Choosing N-representability conditions beyond P, Q and G: two C–H σ bonds and two C–O σ bonds of dimethoxymethane with its C5–H13 bond stretched to 2.40 Å

Dimethoxymethane (C₃H₈O₂, SMILES COCOC, with its heavy atoms numbered from the left), with its C5–H13 bond stretched from 1.09 to 2.40 Å. Bond lengths in Å: C3–O4 1.38; O4–C5 1.42; C5–H12 1.10. We keep 8 electrons in 8 atom-centred combinations of RHF/6-31G orbitals, and freeze the other 34. They are 1 = sp(C3→O4), 2 = sp(O4→C3), 3 = sp(O4→C5), 4 = sp(C5→O4), 5 = sp(C5→H12), 6 = s(H12), 7 = sp(C5→H13), 8 = s(H13).

H = Σ h_pq E_pq + ½ Σ (pq|rs)(E_pq E_rs − δ_qr E_ps), where E_pq = a_p†a_q + b_p†b_q, and a and b annihilate up and down electrons. Our bounds are for this finite model, defined by these rounded integrals, with h_pq = h_qp, (pq|rs) = (qp|rs) = (rs|pq) and all others zero. Repulsion integrals under 8 were replaced by their mean field. All energies are in millihartree.
h11 = −2590, h22 = −3805, h33 = −3914, h44 = −3371, h55 = −3272, h66 = −2493, h77 = −3024, h88 = −1868, h12 = −528, h13 = −132, h14 = −75, h15 = −12, h16 = −15, h17 = −8, h18 = 8, h23 = −269, h24 = −85, h25 = −35, h26 = 17, h27 = −31, h28 = 18, h34 = −466, h35 = −31, h36 = −29, h37 = 15, h38 = 12, h45 = −194, h46 = −57, h47 = −85, h48 = 16, h56 = −408, h57 = −30, h58 = 3, h67 = −6, h68 = −8, h78 = 29
(11|11) = 774, (11|22) = 539, (11|33) = 416, (11|44) = 280, (11|55) = 244, (11|66) = 208, (11|77) = 241, (11|88) = 163, (22|22) = 1060, (22|33) = 837, (22|44) = 404, (22|55) = 317, (22|66) = 239, (22|77) = 320, (22|88) = 179, (33|33) = 1041, (33|44) = 520, (33|55) = 381, (33|66) = 265, (33|77) = 376, (33|88) = 189, (44|44) = 756, (44|55) = 635, (44|66) = 368, (44|77) = 569, (44|88) = 219, (55|55) = 814, (55|66) = 494, (55|77) = 581, (55|88) = 220, (66|66) = 817, (66|77) = 351, (66|88) = 177, (77|77) = 610, (77|88) = 264, (88|88) = 610
(12|12) = 16, (23|23) = 79, (34|34) = 15, (45|45) = 65, (47|47) = 50, (56|56) = 13, (57|57) = 61
(11|12) = 30, (11|13) = −13, (11|14) = −11, (11|17) = −10, (11|23) = 16, (11|24) = 17, (11|45) = 23, (11|47) = 13, (22|12) = 9, (22|13) = 16, (22|23) = 24, (22|24) = 31, (22|34) = −17, (22|35) = −24, (22|37) = −18, (22|45) = 31, (22|46) = 10, (22|47) = 13, (22|57) = −16, (22|67) = 8, (22|78) = −20, (33|12) = −13, (33|13) = 33, (33|23) = 28, (33|24) = 15, (33|35) = −25, (33|37) = −18, (33|38) = −9, (33|45) = 35, (33|46) = 14, (33|47) = 11, (33|56) = −8, (33|57) = −23, (33|67) = 9, (33|78) = −22, (44|13) = 18, (44|14) = −9, (44|23) = 19, (44|24) = −11, (44|34) = 28, (44|45) = 28, (44|46) = 19, (44|47) = 15, (44|56) = −16, (44|57) = −19, (44|67) = 13, (44|78) = −23, (55|13) = 12, (55|23) = 17, (55|24) = −9, (55|35) = 13, (55|37) = 8, (55|45) = 18, (55|47) = −20, (55|56) = 8, (55|78) = −23, (66|23) = 11, (66|45) = 13, (66|46) = −23, (66|47) = −18, (66|56) = 23, (66|67) = −31, (77|13) = 12, (77|23) = 12, (77|24) = −8, (77|35) = 8, (77|45) = −8, (77|46) = 13, (77|47) = 21, (77|56) = −10, (77|57) = 23, (77|67) = 15, (77|78) = −14, (88|47) = 9, (88|57) = 16, (88|67) = 8
(23|45) = 8, (45|57) = −11, (47|57) = 12

How cheaply can we bound the energy E of the lowest singlet to within 0.7? The variational 2-RDM (two-electron reduced density matrix) lower bound, or bootstrap, is a semidefinite program. Its unknowns are the one- and two-body moments (expectation values), and it minimizes ⟨H⟩ under conditions that the true state meets. The moments that it finds, the minimizer, need not be those of any state. They can be taken real, and averaged over spin rotations. We start with the sum rules ⟨N⟩ = 8, ⟨E_pq N⟩ = 8⟨E_pq⟩ and ⟨S²⟩ = 0, and with ⟨O†O⟩ ≥ 0 for every O that removes two electrons (the P condition), adds two (Q) or moves one (G). At each step we try further conditions, going on to larger ones, up to a limit, if none gains much. We shortlist them by their results, and from that list keep the cheapest that meets the target, or else the cheapest that gains at least two thirds as much as the best.

For orbital 1, say, α1 = a1†a1, β1 = b1†b1, α1′ = 1 − α1, n1 = E11, q1 = n1 − 1, S1 is its spin, and s1 projects on single occupation. A configuration lists the number of electrons in each orbital. The upper bound comes from a trial state, here the lowest singlet eigenvector, at −16969.64. Its main configurations, with their weights rounded down, are 11111111 14.8%, 11201111 10.0%, 02111111 10.0%, 11112011 6.3%, 02201111 5.4%, 11202011 4.8%. Numbers are computed in floating point unless they are called proved. Proved bounds are rounded outwards. Unproved energies and gains can be off by 1 in their last digit, as we round them so that they add up. Working uses the printed numbers, an expectation value given without working uses the unrounded moments, and a 0 may be a small number rounded.

Step 1. P, Q and G give −16978.73, which leaves a gap of 9.09. We show a few of the moments, rounded, in units of 10⁻⁴. We mostly pick ones that differ a lot from the trial state's, or that a test below depends on.
moment | meaning | trial state | minimizer
S3·S7 | spin correlation of sp(O4→C5) and sp(C5→H13) | −179 | −338
S3·S8 | spin correlation of sp(O4→C5) and s(H13) | 141 | 304
S4·S7 | spin correlation of sp(C5→O4) and sp(C5→H13) | 168 | 332
S5·S6 | spin correlation of sp(C5→H12) and s(H12) | −4311 | −4380
S5·S7 | spin correlation of sp(C5→H12) and sp(C5→H13) | 228 | 371
E54 | an electron from sp(C5→O4) to sp(C5→H12) | 356 | 361
E54² | a pair from sp(C5→O4) to sp(C5→H12) | −69 | −201
Against the trial state, the minimizer changes the terms of H that move no electrons by −13.5. Among the others, it saves most on moving a pair from sp(C5→O4) to sp(C5→H12) (−0.9), then an electron from sp(C5→O4) to sp(C5→H12) (−0.6), then a pair from sp(O4→C3) to sp(O4→C5) (−0.5).

To find the numbered tests, we scan thousands of simple inequalities at the minimizer, and pick a few that it breaks, favouring short ones with a large estimated gain. For contrast, we sometimes add one that it meets.

Erdahl's T1 condition is ⟨O†O + OO†⟩ ≥ 0 for any sum O of products of three annihilators. The three-body terms cancel.
(1) This tests the amplitude for moving an electron from sp(O4→C5) to sp(C5→H12) with the T1 operators u = a5a6b7, v = a3a6b7 and w = a5b6a7, writing (u,v) for ⟨u†v + vu†⟩.
(u,u) = ⟨α5α6β7 + α5′α6′β7′⟩ = ⟨¼ + ¼ q5q6 + ¼ q5q7 + ¼ q6q7 + ⅓ S5·S6 − ⅓ S5·S7 − ⅓ S6·S7⟩ = 2500 + ¼(−4048) + ¼(−190) + ¼(114) + ⅓(−4380) − ⅓(371) − ⅓(−375) ≈ 10.3
(v,v) = ⟨α3α6β7 + α3′α6′β7′⟩ = ⟨¼ + ¼ q3q6 + ¼ q3q7 + ¼ q6q7 + ⅓ S3·S6 − ⅓ S3·S7 − ⅓ S6·S7⟩ = 2500 + ¼(−458) + ¼(31) + ¼(114) + ⅓(127) − ⅓(−338) − ⅓(−375) ≈ 2702
(w,w) = ⟨α5β6α7 + α5′β6′α7′⟩ = ⟨¼ + ¼ q5q6 + ¼ q5q7 + ¼ q6q7 − ⅓ S5·S6 + ⅓ S5·S7 − ⅓ S6·S7⟩ = 2500 + ¼(−4048) + ¼(−190) + ¼(114) − ⅓(−4380) + ⅓(371) − ⅓(−375) ≈ 3178
(u,v) = ⟨−a5†a3 + a5†a3α6 + a5†a3β7⟩ = ⟨⅙ E53q6 + ⅓ E53q7 − ⅙ E63E56 + ⅙ E73E57⟩ = ⅙(106) + ⅓(5) − ⅙(−578) + ⅙(−33) ≈ 110
(u,w) = ⟨−a6†b7†b6a7⟩ = ⟨⅔ S6·S7⟩ = ⅔(−375) = −250
(v,w) = 0
For O = 17u − v + w, (O,O) = 289(10.3) + 2702 + 3178 − 34(110) + 34(−250) − 2(0) ≈ −3383, which is impossible. The trial state gives 3176. Mixing in 3383/6559 ≈ 52% of the trial state would repair it, so alone it can close at most that much of the gap.

(2) W = 8 S5·S6 + 3 S5·S8 vanishes unless sp(C5→H12) has an unpaired electron. If only orbital 6 has one too, W ≥ −6, and if only 8 has, W ≥ −9/4. If both have, W is 11/4 in the quartet and −25/4 or ¾ in the doublets. So W ≥ −(25/4) s5.
⟨(25/4) s5 + 8 S5·S6 + 3 S5·S8⟩ = (25/4)(5867) + 8(−4380) + 3(−389) ≈ 462, so it holds. The trial state gives 1009.

T2 is like T1, but for products of a creator followed by two annihilators. Braces limit O to some orbitals. Three sets in braces give the orbitals for each of O's three factors. Doublet or quartet limits O to that spin. We can ask that a few orbitals have a positive reduced density matrix, with only the electron numbers and spins that the other orbitals can complete. Its higher moments are new unknowns, shared with any other condition on those orbitals. Occupation probabilities are only the diagonal of a density matrix: each pattern of up and down electrons on the orbitals gets a nonnegative probability.
A condition's cost is its number of Lagrange multipliers: one for an equation or inequality, and r(r + 1)/2 for each spin block with r rows, which makes 6304 for P, Q and G. Its least eigenvalue is that of its matrix at the current minimizer, in the moments' units, with a row for each distinct product of operators. Its gain is the rise in the bound when we add it and solve again. A density matrix has a row for each allowed state. Higher moments are chosen to make the least eigenvalue as large as possible, even where kept conditions share them.
To search for good orbitals for a type of condition, we estimate the gains of many choices, solve with up to three of the most promising, and list the best. Other candidates may just take the orbitals of a numbered test. In all we solve with 13 conditions, and list 8.
condition | cost | least eigenvalue | gain
(1) alone | 1 | – | 0.20
T1 on {6}{7}{3,5} | 13 | −26 | 0.29
T2 on {1,2} | 39 | 6.1 | 0.00
density matrix of {5,6,7} | 105 | −3.5 | 0.69
occupation probabilities of {4,5,6,7} | 136 | 0.09 | 0.00
T1 on {4,5,6,7} | 220 | −41 | 0.95
quartet T2 on {4,5,7,8} | 300 | −43 | 0.75
density matrices of {3,4,7}, {5,6,7} and {5,7,8} | 315 | −3.5 | 1.20
We keep T1 on {4,5,6,7}, and the gap falls to 8.14.

Step 2.
moment | meaning | trial state | minimizer
S3·S4 | spin correlation of sp(O4→C5) and sp(C5→O4) | −4035 | −4100
S3·S8 | spin correlation of sp(O4→C5) and s(H13) | 141 | 306
S4·S7 | spin correlation of sp(C5→O4) and sp(C5→H13) | 168 | 341
E87 | an electron from sp(C5→H13) to s(H13) | 6485 | 6473
E54² | a pair from sp(C5→O4) to sp(C5→H12) | −69 | −187

(3) This tests the amplitude for moving two electrons from sp(O4→C5) and sp(C5→H13) to s(H13) with the T1 operators u = a3a4b7, v = a3b4a7 and w = a4a8b8.
(u,u) = ⟨α3α4β7 + α3′α4′β7′⟩ = ⟨¼ + ¼ q3q4 + ¼ q3q7 + ¼ q4q7 + ⅓ S3·S4 − ⅓ S3·S7 − ⅓ S4·S7⟩ = 9
(v,v) = ⟨α3β4α7 + α3′β4′α7′⟩ = ⟨¼ + ¼ q3q4 + ¼ q3q7 + ¼ q4q7 − ⅓ S3·S4 + ⅓ S3·S7 − ⅓ S4·S7⟩ = 2516
(w,w) = ⟨α4α8β8 + α4′α8′β8′⟩ = ⟨½ − ½ s8 + ½ q4q8⟩ = 657
(u,v) = ⟨−a4†b7†b4a7⟩ = ⟨⅔ S4·S7⟩ = 227
(u,w) = ⟨−a8†b8†b7a3⟩ = ⟨−½ E83E87⟩ = 48
(v,w) = 0
For O = 13u − v − w, (O,O) = 169(9) + 2516 + 657 − 26(227) − 26(48) + 2(0) = −2456, which is impossible. The trial state gives 3118. So alone it can close at most 2456/5574 ≈ 44% of the gap.

(4) An odd number of electrons in sp(C3→O4), sp(O4→C3) and sp(O4→C5) leaves a net spin. With Y = q1 + q2 + q3 and T = S1 + S2 + S3, Y + 2Tz is odd, so its square is at least 1, and averaging over rotations gives 3Y² + 4T² ≥ 3.
⟨Y²⟩ = ⟨3 − s1 − s2 − s3 + 2 q1q2 + 2 q1q3 + 2 q2q3⟩ = 30000 − 5448 − 5440 − 5537 + 2(−4525) + 2(−268) + 2(224) = 4437
⟨T²⟩ = ⟨¾ s1 + ¾ s2 + ¾ s3 + 2 S1·S2 + 2 S1·S3 + 2 S2·S3⟩ = ¾(5448) + ¾(5440) + ¾(5537) + 2(−4061) + 2(−147) + 2(140) ≈ 4183
⟨3Y² + 4T² − 3⟩ = 3(4437) + 4(4183) − 30000 = 43, so it holds. The trial state gives 92.

We solve with 26 conditions, and list 12. From a long list like this one we also drop some at random, but never the best of all.
condition | cost | least eigenvalue | gain
(3) alone | 1 | – | 0.16
T1 on {4}{3,8}{7,8} | 34 | −33 | 0.37
quartet T2 on {5,6,7} | 45 | −10 | 0.13
(4) for every choice of orbitals | 56 | – | 0.00
density matrices of {3,4,7}, {5,6,7} and {5,7,8} | 315 | −3.1 | 0.71
density matrices of {3,4,7}, {5,6,7} and {5,6,8} | 315 | −3.1 | 0.70
density matrices of {3,4,7}, {3,4,8}, {5,6,7} and {5,6,8} | 420 | −3.1 | 0.88
T1 on {3,4,5,7,8} | 875 | −52 | 1.16
quartet T2 on {1,3,4,7,8} | 1275 | −44 | 1.05
density matrices of {1,2,3,4} and {3,4,7,8} | 1890 | −1.3 | 1.96
T1 on {3,4,5,6,7,8} | 2695 | −55 | 2.72
T2 on {3,4,5,6,7,8}†{3,7,8}{4,7,8} | 4236 | −67 | 1.18
We keep the density matrices of {1,2,3,4} and {3,4,7,8}, and the gap falls to 6.18.

Step 3.
moment | meaning | trial state | minimizer
S5·S7 | spin correlation of sp(C5→H12) and sp(C5→H13) | 228 | 320
S6·S7 | spin correlation of s(H12) and sp(C5→H13) | −249 | −352
S6·S8 | spin correlation of s(H12) and s(H13) | 191 | 291
E32 | an electron from sp(O4→C3) to sp(O4→C5) | 413 | 434
E87 | an electron from sp(C5→H13) to s(H13) | 6485 | 6486

We solve with 8 conditions, and list 4.
condition | cost | least eigenvalue | gain
occupation probabilities of {5,6,7,8} | 136 | 0.08 | 0.00
density matrix of {4,5,6,7} | 945 | −0.44 | 1.47
quartet T2 on {1,3,5,6,7}†{2,6,7,8}{5,6,7,8} | 1275 | −24 | 0.49
T2 on {5,6,7,8}†{6,7,8}{2,5,6,7,8} | 4236 | −51 | 0.46
We keep the density matrix of {4,5,6,7}, and the gap falls to 4.71.

We stop here, as the program now has too many unknowns.

T2′ extends T2 by letting each of its two squares add its own single annihilators, on any of the same orbitals, to O.
These three additions cost 3055, and fall short of the target. Leaving out each addition in turn would lose 0.00, 2.06 and 1.47. For comparison, P, Q and G would leave 2.59 with all of T1 at a cost of 15792, or 0.19 with all of T2′ at a cost of 164856.

For the conditions that we kept, the Lagrange multipliers write H as a constant plus terms with nonnegative expectation values (a sum-of-squares certificate, too long to print). Rounding them and the trial state, checking in exact arithmetic and rounding the result outwards proves −16974.36 ≤ E ≤ −16969.64.
Evaluating the certificate in the trial state shows where the remaining gap is, rounded so as to add up: 0.23 in P, 0.60 in Q, 2.70 in G, 0.62 in the density matrices of {1,2,3,4} and {3,4,7,8} and 0.56 in the density matrix of {4,5,6,7}. The other condition has under 0.01.